A particle in a polyiamond of 44 triangles

·· ·· ·· ▼A ▲B ▼C ▲D ▼E ▲F ·· ·· ··
·· ·· ·· ▲G ▼H ▲I ▼J ▲K ▼L ▲M ▼N ··
▲O ▼P ▲Q ▼R ▲S ▼T ▲U ▼V ▲W ▼X ▲Y ▼Z
▼a ▲b ▼c ▲d ▼e ▲f ▼g ▲h ▼i ▲j ▼k ··
·· ·· ·· ▼l ▲m ▼n ▲o ▼p ▲q ▼r ·· ··

These equilateral triangles of side 1 are joined along their common edges. Bound the lowest eigenvalue λ₁ of the continuum −∇² with hard walls. Then enclose the next levels.

Bounds are rounded outwards (lower ones down, upper ones up), and the tabulated levels μ are rounded down. Gaps and ratios come from the printed bounds.

The area is 11√3, so Faber–Krahn gives λ₁ ≥ 0.9535. Along the three lattice directions, chord lengths ℓ are at most (6, 5, 5) in T, U, V and g; (6, 5, 4) in S, W, e, f, h and i; (5, 5, 4) in I, J and K. Each chord costs at least π²/ℓ², |∇ψ|² is 2/3 of the three squared derivatives' sum, and no triangle, listed or not, has a smaller Σ1/ℓ² than the first, so λ₁ ≥ (2π²/3)(1/36 + 1/25 + 1/25) ≥ 0.7091.

Crouzeix–Raviart functions are linear on each triangle and match only at edge midpoints. Their lowest level μ obeys μu = 16u − 4s, where s sums u over the other edges of an edge's two triangles. By Collatz–Wielandt, the largest s/u for any positive u on the 56 inner edges bounds μ from below:

edge | u | s | s/u ≤
AB | 16 | 22 + 37 = 59 | 3.688
BC | 22 | 16 + 37 + 27 = 80 | 3.637
BH | 37 | 16 + 22 + 37 + 62 = 137 | 3.703
CD | 27 | 22 + 26 + 53 = 101 | 3.741
DE | 26 | 27 + 53 + 16 = 96 | 3.693
DJ | 53 | 27 + 26 + 73 + 73 = 199 | 3.755
EF | 16 | 26 + 33 = 59 | 3.688
FL | 33 | 16 + 63 + 45 = 124 | 3.758
GH | 37 | 37 + 39 + 62 = 138 | 3.730
GR | 39 | 37 + 43 + 65 = 145 | 3.718
HI | 62 | 37 + 37 + 73 + 85 = 232 | 3.742
IJ | 73 | 53 + 62 + 85 + 73 = 273 | 3.740
IT | 85 | 62 + 73 + 86 + 97 = 318 | 3.742
JK | 73 | 53 + 73 + 63 + 85 = 274 | 3.754
KL | 63 | 33 + 73 + 85 + 45 = 236 | 3.747
KV | 85 | 73 + 63 + 97 + 86 = 319 | 3.753
LM | 45 | 33 + 63 + 25 + 48 = 169 | 3.756
MN | 25 | 45 + 48 = 93 | 3.720
MX | 48 | 45 + 25 + 67 + 42 = 179 | 3.730
OP | 8 | 4 + 23 = 27 | 3.375
Oa | 4 | 8 + 7 = 15 | 3.750
PQ | 23 | 8 + 43 + 34 = 85 | 3.696
QR | 43 | 39 + 23 + 34 + 65 = 161 | 3.745
Qc | 34 | 23 + 43 + 22 + 39 = 127 | 3.736
RS | 65 | 39 + 43 + 86 + 76 = 244 | 3.754
ST | 86 | 85 + 65 + 76 + 97 = 323 | 3.756
Se | 76 | 65 + 86 + 59 + 73 = 283 | 3.724
TU | 97 | 85 + 86 + 97 + 96 = 364 | 3.753
UV | 97 | 85 + 97 + 96 + 86 = 364 | 3.753
Ug | 96 | 97 + 97 + 82 + 82 = 358 | 3.730
VW | 86 | 85 + 97 + 67 + 74 = 323 | 3.756
WX | 67 | 48 + 86 + 74 + 42 = 250 | 3.732
Wi | 74 | 86 + 67 + 71 + 53 = 277 | 3.744
XY | 42 | 48 + 67 + 18 + 24 = 157 | 3.739
YZ | 18 | 42 + 24 = 66 | 3.667
Yk | 24 | 42 + 18 + 28 = 88 | 3.667
ab | 7 | 4 + 22 = 26 | 3.715
bc | 22 | 34 + 7 + 39 = 80 | 3.637
cd | 39 | 34 + 22 + 59 + 31 = 146 | 3.744
de | 59 | 76 + 39 + 31 + 73 = 219 | 3.712
dl | 31 | 39 + 59 + 16 = 114 | 3.678
ef | 73 | 76 + 59 + 82 + 57 = 274 | 3.754
fg | 82 | 96 + 73 + 57 + 82 = 308 | 3.757
fn | 57 | 73 + 82 + 28 + 31 = 214 | 3.755
gh | 82 | 96 + 82 + 71 + 57 = 306 | 3.732
hi | 71 | 74 + 82 + 57 + 53 = 266 | 3.747
hp | 57 | 82 + 71 + 31 + 28 = 212 | 3.720
ij | 53 | 74 + 71 + 28 + 26 = 199 | 3.755
jk | 28 | 24 + 53 + 26 = 103 | 3.679
jr | 26 | 53 + 28 + 15 = 96 | 3.693
lm | 16 | 31 + 28 = 59 | 3.688
mn | 28 | 57 + 16 + 31 = 104 | 3.715
no | 31 | 57 + 28 + 31 = 116 | 3.742
op | 31 | 57 + 31 + 28 = 116 | 3.742
pq | 28 | 57 + 31 + 15 = 103 | 3.679
qr | 15 | 26 + 28 = 54 | 3.600

So μ ≥ 16 − 4×124/33 = 32/33, from FL. Liu's bound 1/λ₁ ≤ 1/μ + (0.1893h)² allows for what such functions miss on triangles of side h. With h = 1 it gives λ₁ ≥ 0.9371. From above, take a continuous piecewise linear ψ with these values on the lattice with h = 1/2, where dots lie on the wall:

             ·   ·   ·   ·   ·   ·   ·
               ·   2   4   5   5   4   ·
                 ·   6   9  11   9   6   ·   ·   ·
               ·   7  12  15  15  12   7   3   ·
     ·   ·   ·   7  13  17  19  17  13   7   ·   ·   ·
   ·   1   3   7  13  17  20  20  17  12   6   2   ·
 ·   1   3   6  10  15  19  20  18  15  10   4   ·
   ·   1   3   6  11  15  17  17  15  10   5   ·
     ·   ·   ·   5   9  12  13  12   9   5   ·
               ·   4   6   7   7   6   4   ·
                 ·   ·   ·   ·   ·   ·   ·

With Σψ² = 8439 and Σψψ′ = 23539 over neighbouring pairs, λ₁ ≤ 32(25317 − 23539)/(25317 + 23539) ≤ 1.165. On finer meshes, the same two methods give:

h | edges | μ | lower | upper | gap/upper | time
1/2 | 244 | 1.086 | 1.075 | 1.155 | 6.9% | 20 ms
1/4 | 1016 | 1.103 | 1.100 | 1.127 | 2.4% | 30 ms
1/8 | 4144 | 1.1098 | 1.1091 | 1.1180 | 0.80% | 0.1 s
1/16 | 16736 | 1.1121 | 1.1119 | 1.1151 | 0.29% | 2.4 s (also bounding λ₂ to λ₉)

The finest mesh also proves λ₂ ≥ ρ = 2.63. For a normalized trial state u of energy Λ < ρ and a field σ with div σ = −Λu, let η² = ∫|σ − ∇u|². Lehmann–Goerisch gives 1/λ₁ ≤ 1/Λ + ρη²/(Λ²(ρ − Λ)).

degree | triangles | η² | lower | upper Λ | gap/upper | time
2 | 176 | 0.0053 | 1.1082 | 1.1174 | 0.82% | 20 ms
4 | 176 | 0.0012 | 1.1122 | 1.1143 | 0.19% | 40 ms
2 | 284, graded | 0.00080 | 1.1128 | 1.11424 | 0.13% | 30 ms
4 | 392, graded | 5.8×10⁻⁶ | 1.113505 | 1.113516 | 0.00099% | 90 ms

With λ₆ ≥ 5.6 and five trial states of degree 4, the matrix form of the same bound gives:

level | Liu, h = 1/16 | lower | upper | upper over λ₁'s
2 | 2.631 | 2.63765 | 2.63774 | 2.37
3 | 2.882 | 2.88488 | 2.88490 | 2.59
4 | 4.474 | 4.48722 | 4.48761 | 4.03
5 | 5.157 | 5.16627 | 5.16652 | 4.64